CH₂⁷⁺ as an obtuse triangle, lowest π state: a lower bound from the local energy of a combination of Slater functions

An electron moves around these fixed nuclei, with positions (x, y, z) in bohr:
  1: charge 6 at (−0.003, 0.001, 0)
  2: charge 1 at (0.335, 0.726, 0)
  3: charge 1 at (0.42, −0.905, 0)
E is the lowest level that is odd in z. In atomic units, without the constant repulsion between the nuclei, H = −∇²/2 + V, where V is the sum over the nuclei of −(charge)/(distance from the nucleus). The lowest such state is χ = z times a positive function, as it has no nodes beyond those that its symmetry forces. Since ∇²χ = 0, ∇²(χf) = χΔf, where Δf = ∇²f + 2∇χ·∇f/χ.
A variational calculation with many Gaussians gives E ≈ −6.361 (computed). The task is to prove a lower bound without a basis set.

Terms that are alike share a coefficient, and are written as sums:
  Σ is over all the nuclei
  Σ_A is over nucleus 1
  Σ_B is over nucleus 2
  Σ_C is over nucleus 3
  Σ_K is over the pair (1, 2), 0.80 apart
  Σ_L is over the pair (1, 3), 1.0 apart
  Σ_M is over the pair (2, 3), 1.6 apart
Inside a sum, a is the electron's distance from the first nucleus and b from the second. So |∇a| = 1 and Δa = 4/a, and c = ∇a·∇b is the cosine of the angle between the directions to the two nuclei. Also r² = x² + y² + z².

For a positive function P, which may have cusps but no kink across a surface, the local energy of φ = χP is
  W = Hφ/φ = V − ΔP/(2P).
For any state ψ of this symmetry, integration by parts gives ⟨ψ|H − W|ψ⟩ = ∫|∇ψ − ψ∇φ/φ|²/2 ≥ 0, so E ≥ inf W (Barta's inequality). If P is a linear combination of fixed functions, W ≥ a given bound is one linear constraint on the coefficients for each point, so the best bound comes from linear programs, and needs no integrals. Only a few constraints are active. Adding a multiple of f to P changes W at the rate ((V − W)f − Δf/2)/P. The sum of these rates, weighted by the active constraints' Lagrange multipliers, is the rate at which the best bound starts to change, so it gives the coefficient's sign. The exception is an f that outgrows P far away, as a negative coefficient would then make P negative. Limits are for ε → 0⁺. Where W diverges, the constraint is that its leading coefficient is not negative, and the rates are those of that coefficient. The rates use the printed coefficients. Multipliers and optimized values are only computed. The multipliers add up to 1, apart from those where W diverges, and negligible ones are left out. “Proved” means that P > 0 and W ≥ the bound were verified for all configurations by interval arithmetic on boxes, with 1/r as a coordinate far away, and with each pole bounded through its coefficient. Proved bounds are rounded down, and the gaps and their percentages come from the bounds and E as printed.

Far away, W tends to −k²/2 if P falls off as exp(−kr), so the bound can only approach E if k ≤ √(−2E) ≈ 3.57. Start with equal orbitals on all the nuclei, P = Σ(exp(−3.1a)). At a nucleus, W has a pole with coefficient 6.2/P minus the charge. For one nucleus of each kind:
  nucleus 1: P ≈ 1.129, coefficient −0.508
  nucleus 2: P ≈ 1.090, coefficient 4.688
  nucleus 3: P ≈ 1.051, coefficient 4.899
A negative pole leaves W unbounded below, so this gives no bound.

Each new term comes from a scan of simple ones, with exponents and constants sized from the variational calculation. Every candidate in turn is added, with all the coefficients roughly optimized, and is set aside if that fails or makes them very large. One of the rest is picked by how close its bound comes to the computed E, with a penalty for a long formula. The other candidates shown are sampled afterwards, favouring those that gain, but leaving out any that beat it or nearly tie. Pairs of the candidates shown are tried too, though some may be skipped. A pair is kept only if it looks clearly better than those tried that include the term picked and have no tiny coefficient. The search also tries dropping a term that it added earlier. These tries are reported only when they are adopted.

Round 1. About 120 candidates are tried for a term βf, including these:
  f = Σ_M(exp(−1.55a − 1.55b)/(a + b)), Δf = Σ_M((−6.2/(a(a + b)) − 6.2/(b(a + b)) + 4.805(1 + c)/(a + b) − 4/(a(a + b)²) − 4/(b(a + b)²) + 6.2(1 + c)/(a + b)² + 4(1 + c)/(a + b)³) exp(−1.55a − 1.55b)).
  f = Σ_L(exp(−1.55a − 1.55b)/(a + b)), Δf = Σ_L((−6.2/(a(a + b)) − 6.2/(b(a + b)) + 4.805(1 + c)/(a + b) − 4/(a(a + b)²) − 4/(b(a + b)²) + 6.2(1 + c)/(a + b)² + 4(1 + c)/(a + b)³) exp(−1.55a − 1.55b)).
  f = Σ_A(exp(−3.1a)/(2 + a)), Δf = Σ_A((−12.4/(a(2 + a)) + 9.61/(2 + a) − 4/(a(2 + a)²) + 6.2/(2 + a)² + 2/(2 + a)³) exp(−3.1a)).
  f = Σ_L(exp(−3.1a)/(2 + b)), Δf = Σ_L((−12.4/(a(2 + b)) + 9.61/(2 + b) − 4/(b(2 + b)²) + 6.2c/(2 + b)² + 2/(2 + b)³) exp(−3.1a)).
  f = Σ_L(a² exp(−3.1b)), Δf = Σ_L((10 − 12.4a²/b + 9.61a² − 12.4ac) exp(−3.1b)). It outgrows P far away, so β ≥ 0.
With all the coefficients optimized again:
  f | best β | bound
  Σ_M(exp(−1.55a − 1.55b)/(a + b)) | −2.8 | −12.0
  Σ_L(exp(−1.55a − 1.55b)/(a + b)) | no bound
  Σ_A(exp(−3.1a)/(2 + a)) | 19 | −7.3
  Σ_L(exp(−3.1a)/(2 + b)) | 30 | −8.0
  Σ_L(a² exp(−3.1b)) | no bound
Keep Σ_A(exp(−3.1a)/(2 + a)), so that P = Σ(exp(−3.1a)) + β Σ_A(exp(−3.1a)/(2 + a)).
With β = 20, E ≥ −7.26 is proved, which leaves a gap of 0.90 to the computed E.
At the optimum, the active constraints are:
  (1) (0.4, −0.4, 0), 0.51 from nucleus 3: multiplier 0.61
  (2) (0.31, 0.34, 0), 0.39 from nucleus 2: multiplier 0.39

Round 2. About 120 candidates are tried for a term γf, including these:
  f = Σ_M(exp(−5a − 5b)), Δf = Σ_M((−20/a − 20/b + 50 + 50c) exp(−5a − 5b)).
  f = Σ_A(a exp(−6a)), Δf = Σ_A((4/a − 36 + 36a) exp(−6a)).
  f = Σ_K(a exp(−3.1b)), Δf = Σ_K((4/a − 12.4a/b + 9.61a − 6.2c) exp(−3.1b)). It outgrows P far away, so γ ≥ 0.
  f = Σ_B(a³ exp(−3.1a)), Δf = Σ_B((18a − 31a² + 9.61a³) exp(−3.1a)). It outgrows P far away, so γ ≥ 0.
With all the coefficients optimized again:
  f | rates at (1), (2) | weighted sum | best γ | bound
  Σ_M(exp(−5a − 5b)) | 0.0037, 0.0027 | 0.0033 | 440 | −7.01
  Σ_A(a exp(−6a)) | 0.014, 0.029 | 0.020 | 5.9 | −7.21
  Σ_K(a exp(−3.1b)) | −0.075, −0.70 | −0.32 | no gain (meaning under about 1% of what is left to gain)
  Σ_B(a³ exp(−3.1a)) | −0.11, −0.24 | −0.16 | no gain
Keep Σ_M(exp(−5a − 5b)), so that P = Σ(exp(−3.1a)) + β Σ_A(exp(−3.1a)/(2 + a)) + γ Σ_M(exp(−5a − 5b)).
With γ = 400 and β = 20, E ≥ −7.02 is proved, which leaves a gap of 0.66.
At the optimum, the active constraint is:
  (1) (−0.07, 0.49, 0), 0.47 from nucleus 2: multiplier 1

Round 3. About 120 candidates are tried for a term δf, including these:
  f = y exp(−6√(1 + r²)), Δf = (36r²y/(1 + r²) + 6r²y/((1 + r²)√(1 + r²)) − 42y/√(1 + r²)) exp(−6√(1 + r²)).
  f = z² exp(−3.1√(1 + r²))/(1 + r²), Δf = (6/(1 + r²) − 27.9z²/((1 + r²)√(1 + r²)) − 18z²/(1 + r²)² + 9.61r²z²/(1 + r²)² + 15.5r²z²/((1 + r²)²√(1 + r²)) + 8r²z²/(1 + r²)³) exp(−3.1√(1 + r²)).
  f = Σ_M(exp(−2.48a − 0.62b)), Δf = Σ_M((−9.92/a − 2.48/b + 0.3844(17 + 8c)) exp(−2.48a − 0.62b)).
  f = Σ_M(exp(−3a − 3b)), Δf = Σ_M((−12/a − 12/b + 18 + 18c) exp(−3a − 3b)).
With all the coefficients optimized again:
  f | rate at (1) | best δ | bound
  y exp(−6√(1 + r²)) | 0.0019 | 9.1 | −6.99
  z² exp(−3.1√(1 + r²))/(1 + r²) | −0.034 | −2.6 | −6.97
  Σ_M(exp(−2.48a − 0.62b)) | 0.027 | 0.55 | −6.99
  Σ_M(exp(−3a − 3b)) | 0.0021 | 83 | −6.89
Keep Σ_M(exp(−3a − 3b)), so that P = Σ(exp(−3.1a)) + β Σ_A(exp(−3.1a)/(2 + a)) + γ Σ_M(exp(−5a − 5b)) + δ Σ_M(exp(−3a − 3b)).
With δ = 80, γ = −600 and β = 20, E ≥ −6.91 is proved, which leaves a gap of 0.55.
At the optimum, the active constraints are:
  (1) (−0.2, 0.6, 0), 0.55 from nucleus 2: multiplier 0.92
  (2) (0.24, 0.31, 0), 0.39 from nucleus 1: multiplier 0.08

Round 4. So far k = 3.1. Try other values in P = Σ(exp(−ka)) + β Σ_A(exp(−ka)/(2 + a)) + γ Σ_M(exp(−5a − 5b)) + δ Σ_M(exp(−3a − 3b)), optimizing the coefficients for each:
  k = 2.5: set aside (meaning that the optimization failed, or made a coefficient far larger)
  k = 2.8: set aside
  k = 3.1: −6.89
  k = 3.3: set aside
  k = 3.5: −7.35
So k stays at 3.1.

Round 5. About 120 candidates are tried for a term ηf, including these:
  f = Σ_K((a² − b²) exp(−6a)), Δf = Σ_K((−48a + 24b²/a + 36a² − 36b² + 24bc) exp(−6a)).
  f = exp(−3.1√(1 + r²)), Δf = (9.61r²/(1 + r²) + 3.1r²/((1 + r²)√(1 + r²)) − 15.5/√(1 + r²)) exp(−3.1√(1 + r²)).
  f = Σ_A(a² exp(−3.1a)), Δf = Σ_A((10 − 24.8a + 9.61a²) exp(−3.1a)). It outgrows P far away, so η ≥ 0.
  f = Σ_L(exp(−1.55a − 1.55b)), Δf = Σ_L((−6.2/a − 6.2/b + 4.805(1 + c)) exp(−1.55a − 1.55b)).
  f = Σ_M(ab exp(−1.55a − 1.55b)), Δf = Σ_M((4a/b + 4b/a − 3.1a(3 + c) − 3.1b(3 + c) + 2c + 4.805ab(1 + c)) exp(−1.55a − 1.55b)). It outgrows P far away, so η ≥ 0.
  f = Σ_C(a² exp(−3.1a)), Δf = Σ_C((10 − 24.8a + 9.61a²) exp(−3.1a)). It outgrows P far away, so η ≥ 0.
With all the coefficients optimized again:
  f | rates at (1), (2) | weighted sum | best η | bound
  Σ_K((a² − b²) exp(−6a)) | 0.099, 0.25 | 0.11 | 1.1 | −6.82
  exp(−3.1√(1 + r²)) | −0.0050, −0.054 | −0.0089 | −1.6 | −6.87
  Σ_A(a² exp(−3.1a)) | −0.10, −0.23 | −0.11 | no gain
  Σ_L(exp(−1.55a − 1.55b)) | −0.061, −0.12 | −0.066 | −0.25 | −6.87
  Σ_M(ab exp(−1.55a − 1.55b)) | −0.071, −0.14 | −0.077 | no gain
  Σ_C(a² exp(−3.1a)) | −0.047, −0.093 | −0.051 | no gain
Keep Σ_K((a² − b²) exp(−6a)), so that P = Σ(exp(−3.1a)) + β Σ_A(exp(−3.1a)/(2 + a)) + γ Σ_M(exp(−5a − 5b)) + δ Σ_M(exp(−3a − 3b)) + η Σ_K((a² − b²) exp(−6a)).
With η = 1, δ = 90, γ = −800 and β = 30, E ≥ −6.83 is proved, which leaves a gap of 0.47.
At the optimum, the active constraints are:
  (1) (−0.3, −0.6, 0), 0.67 from nucleus 1: multiplier 0.6
  (2) (−0.3, 0.6, 0), 0.65 from nucleus 2: multiplier 0.31
  (3) (0.2, −0.4, 0), 0.45 from nucleus 1: multiplier 0.09

Round 6. About 120 candidates are tried for a term ζf, including these:
  f = Σ_B(exp(−6a)), Δf = Σ_B((36 − 24/a) exp(−6a)).
  f = Σ_A(exp(−3.1a)), Δf = Σ_A((9.61 − 12.4/a) exp(−3.1a)).
  f = Σ_M(b² exp(−3.1a)), Δf = Σ_M((10 − 12.4b²/a + 9.61b² − 12.4bc) exp(−3.1a)). It outgrows P far away, so ζ ≥ 0.
  f = Σ_M(ab exp(−1.55a − 1.55b)). It outgrows P far away, so ζ ≥ 0.
  f = Σ_L(ab exp(−1.55a − 1.55b)), Δf = Σ_L((4a/b + 4b/a − 3.1a(3 + c) − 3.1b(3 + c) + 2c + 4.805ab(1 + c)) exp(−1.55a − 1.55b)). It outgrows P far away, so ζ ≥ 0.
  f = Σ_L(exp(−3a − 3b)), Δf = Σ_L((−12/a − 12/b + 18 + 18c) exp(−3a − 3b)).
With all the coefficients optimized again:
  f | rates at (1), (2), (3) | weighted sum | best ζ | bound
  Σ_B(exp(−6a)) | −0.0012, −0.044, −0.0048 | −0.015 | −0.50 | −6.82
  Σ_A(exp(−3.1a)) | 0.025, 0.011, −0.016 | 0.017 | 1.3 | −6.81
  Σ_M(b² exp(−3.1a)) | −0.047, −0.088, −0.082 | −0.063 | no gain
  Σ_M(ab exp(−1.55a − 1.55b)) | −0.033, −0.038, −0.089 | −0.040 | no gain
  Σ_L(ab exp(−1.55a − 1.55b)) | −0.044, −0.037, −0.13 | −0.050 | no gain
  Σ_L(exp(−3a − 3b)) | 0.023, −0.0050, 0.19 | 0.029 | 4.4 | −6.73
Keep Σ_L(exp(−3a − 3b)), so that P = Σ(exp(−3.1a)) + β Σ_A(exp(−3.1a)/(2 + a)) + γ Σ_M(exp(−5a − 5b)) + δ Σ_M(exp(−3a − 3b)) + η Σ_K((a² − b²) exp(−6a)) + ζ Σ_L(exp(−3a − 3b)).
With ζ = 4, η = 3, δ = 50, γ = −400 and β = 33, E ≥ −6.74 is proved, which leaves a gap of 0.38.

So far, P = Σ(exp(−3.1a)) + 33 Σ_A(exp(−3.1a)/(2 + a)) − 400 Σ_M(exp(−5a − 5b)) + 50 Σ_M(exp(−3a − 3b)) + 3 Σ_K((a² − b²) exp(−6a)) + 4 Σ_L(exp(−3a − 3b))
gives E ≥ −6.74. The gap is 6.0% of the binding energy, −E.

The search went further. Those steps are left out, as each gained little or was not proved, but they did lead to a better bound. The best one proved is E ≥ −6.72, which leaves a gap of 0.36, and comes from
  P = Σ(exp(−3.1a)) + 30.6 Σ_A(exp(−3.1a)/(2 + a)) − 490 Σ_M(exp(−5a − 5b)) + 50 Σ_M(exp(−3a − 3b)) + 3 Σ_K((a² − b²) exp(−6a)) + 3 Σ_L(exp(−3a − 3b)) + 0.6 Σ_L((a² − b²) exp(−6a)).